Weighted clusters for the spin-1/2 XXZ model on the frustrated bilayer triangular lattice, J = (−1, −0.5, −1), Δ = −1.5

Spins 1/2 sit on the infinite frustrated bilayer triangular lattice. Its 2D cell has two sites (A1, A2), and A1(1,0) is A1 shifted by (1,0) cells. Each cell's 13 bonds form three symmetry classes:
class 1, J₁ = −1: A1–A1(1,0), A1–A1(0,1), A1–A1(1,−1), A2–A2(1,0), A2–A2(0,1), A2–A2(1,−1) (in a layer, making separate nets)
class 2, J₂ = −0.5: A1–A2 (rungs, making dimers)
class 3, J₃ = −1: A1–A2(1,0), A1–A2(−1,0), A1–A2(0,1), A1–A2(0,−1), A1–A2(1,−1), A1–A2(−1,1) (diagonals between the layers, making a connected net)
H = Σ J (SˣᵢSˣⱼ + SʸᵢSʸⱼ + Δ SᶻᵢSᶻⱼ) counts each bond once, with Δ = −1.5 and ħ = 1. Bound the ground-state energy per site, e.

Bounds are rounded outwards (lower ones down, upper ones up). Gaps and percentages come from the printed numbers.

Let t₁, t₂, t₃ be the means of ⟨SˣSˣ + SʸSʸ⟩ over each class and z₁, z₂, z₃ those of ⟨SᶻSᶻ⟩ over each class. Then e = −3t₁ − 0.25 t₂ − 3t₃ + 4.5 z₁ + 0.375 z₂ + 4.5 z₃. One bond splits by its total Sᶻ, with levels −0.875, 0.125, 0.375 in classes 1 and 3; −0.4375, 0.0625, 0.1875 in class 2. Term by term, e ≥ −6 × 0.875 − (1/2) × 0.4375 > −5.4688.

Any state bounds e from above. These repeat a unit along the given cell vectors, perhaps with commuting or disjoint gates on top, so that interval arithmetic can evaluate them on the infinite lattice.
optimized unit | repeated by | e ≤
two unentangled spins | (1,0) (0,1) | −1.5625 + 10⁻⁶
two spins with 13 commuting gates exp(−iθSᶻSᶻ), one a bond, in local axes | (1,0) (0,1) | −1.7518
one 16-site cluster | (3,−2) (1,2) | −1.6816
one 16-site cluster joined by three 4-site gates | (3,−2) (1,2) | −1.7190

For Anderson's cluster bound, spread one cell's total couplings, −6 for t₁, −0.5 for t₂, −6 for t₃, 9 for z₁, 0.75 for z₂ and 9 for z₃, over the matching terms in a cluster, to make an operator W. Averaged over its symmetry copies, ⟨W⟩ = 2e in the ground state, so e ≥ λ/2 for its lowest eigenvalue λ. The weights can be tuned, and other terms added with weights that cancel over equivalent places, since neither changes that average. These are six of 50 clusters tried with tuned weights, each the best trade-off of bound and simplicity in its size range, except V, picked as a weaker contrast:
I, a 5-site simplex: A1, A2, A1(1,0), A2(1,0), A2(0,1)
II, A1 with six of its 13 neighbours: A1, A1(−1,0), A2, A1(0,−1), A1(−1,1), A2(0,−1), A2(−1,1)
III, a triangle with six of its 17 neighbours: A1, A2, A2(1,0), A2(0,1), A2(1,−1), A1(0,1), A1(1,−1), A2(0,−1), A2(−1,1)
IV, a tetrahedron with eight of its 20 neighbours: A1, A2, A1(0,1), A2(1,0), A1(1,0), A2(0,1), A1(−1,1), A2(1,−1), A1(1,−1), A2(−1,1), A1(−1,0), A2(0,−1)
V, a 6-site simplex with six of its 18 neighbours: A1, A2, A1(1,0), A1(0,1), A2(1,0), A2(0,1), A1(1,1), A1(1,−1), A1(−1,1), A2(1,1), A2(1,−1), A2(−1,1)
VI, a class-2 bond with its twelve neighbours: A1, A2, A1(1,0), A1(−1,0), A1(0,1), A1(0,−1), A2(1,0), A2(−1,0), A2(0,1), A2(0,−1), A1(1,−1), A1(−1,1), A2(1,−1), A2(−1,1)

The table has certified lower bounds on e, with the number of free weights in brackets. The gap is from a row's best bound to the best trial state's energy, relative to that energy's magnitude, 1.7518.
cluster | sites | bonds by class | equal weights | tuned weights | added pair terms | added four-site terms | gap | seconds
I | 5 | 4+2+4 | −2.4646 | −2.4368 (6) | none free | −2.4368 (12) | 39% | 0.1
II | 7 | 7+3+7 | −2.3289 | −2.1746 (14) | −2.1746 (16) | −2.1652 (108) | 24% | 0.6
III | 9 | 11+3+11 | −2.1553 | −2.0692 (22) | −2.0635 (28) | not run | 18% | 0.9
IV | 12 | 18+5+19 | −2.0686 | −1.9257 (40) | −1.9217 (58) | not run | 9.7% | 6
V | 12 | 18+6+18 | −2.0414 | −1.9958 (6) | none free | −1.9957 (89) | 14% | 2
VI | 14 | 24+7+24 | −2.0149 | −1.8671 (6) | none free | not run | 6.6% | 3
On VI, tuned weights close 56% of the gap from −2.0149 and added pair terms none.

Number the sites of I from 1 to 5. Each row's terms share its weight evenly.
for | terms | equal weight | mean in a ground state of that W | tuned weight
t₁ | 1–3 | −1.5 | 0.308 | −1.3
t₁ | 2–4 | −1.5 | 0.308 | −1.3
t₁ | 2–5, 4–5 | −3 | 0.289 | −3.4
t₂ | 1–2, 3–4 | −0.5 | 0.221 | −0.5
t₃ | 1–4, 2–3 | −3 | 0.308 | −2.5
t₃ | 1–5, 3–5 | −3 | 0.289 | −3.5
z₁ | 1–3 | 2.25 | −0.090 | 1.5
z₁ | 2–4 | 2.25 | −0.090 | 1.6
z₁ | 2–5, 4–5 | 4.5 | −0.050 | 5.9
z₂ | 1–2, 3–4 | 0.75 | 0.029 | 0.75
z₃ | 1–4, 2–3 | 4.5 | −0.090 | 3.3
z₃ | 1–5, 3–5 | 4.5 | −0.050 | 5.7
Equal weights let z₃ be −0.090 on 1–4 but −0.050 on the equivalent 1–5. Tuning gives these two terms the weights 1.7 and 2.9, and both means become −0.064 in a mixture of the tuned W's lowest states. For total Sᶻ = 1/2, 3/2, 5/2, W's lowest levels are −4.8735, −2.3516, 4.6875. With these rounded weights, interval Cholesky factorization proves W ≥ −4.8735, so e ≥ −2.4368.

The best lower bound is the table's entry for VI with tuned weights, whose certificate isn't printed. So −1.8671 ≤ e ≤ −1.7518, which is 0.1893 to 0.3046 below the unentangled state's −1.5625. Diagonalizing 16 sites with periods (3,−2) (1,2) gives an uncertified −1.8554.
uncertified mean | optimum of cluster VI | best trial state | difference × coefficient in e
t₁ | 0.2696 | 0.2531 | 0.0495
t₂ | 0.2562 | 0.2527 | 0.0009
t₃ | 0.2696 | 0.2531 | 0.0495
z₁ | −0.0203 | −0.0188 | 0.0068
z₂ | −0.0062 | −0.0027 | 0.0013
z₃ | −0.0203 | −0.0188 | 0.0068
The last column adds up to 0.1148, which differs from cluster VI's gap of 0.1153 owing to rounding.

Retuning cluster IV, without added terms, at other values of Δ gives these bounds, beside some of its uncertified means:
Δ | e ≥ | z₁ | z₂ | z₃
−3 | −2.2556 | −0.05 | 0.06 | −0.05
−2.5 | −2.1215 | −0.04 | 0.04 | −0.04
−2 | −2.0099 | −0.03 | 0.02 | −0.03
−1 | −1.8517 | −0.02 | −0.01 | −0.02
−0.5 | −1.7784 | −0.02 | −0.01 | −0.02
0.5 | −1.6339 | −0.02 | −0.02 | −0.02
Used as a trial state at another Δ, the original ground state has energy e + (−3z₁ − 0.25 z₂ − 3z₃)(Δ + 1.5), which can't be below that row's bound. Since e ≤ −1.7518, Δ = 0.5 gives 3z₁ + 0.25 z₂ + 3z₃ ≤ (−1.6339 + 1.7518)/(−2) ≤ −0.058 and Δ = −3 gives 3z₁ + 0.25 z₂ + 3z₃ ≥ (−2.2556 + 1.7518)/1.5 ≥ −0.336.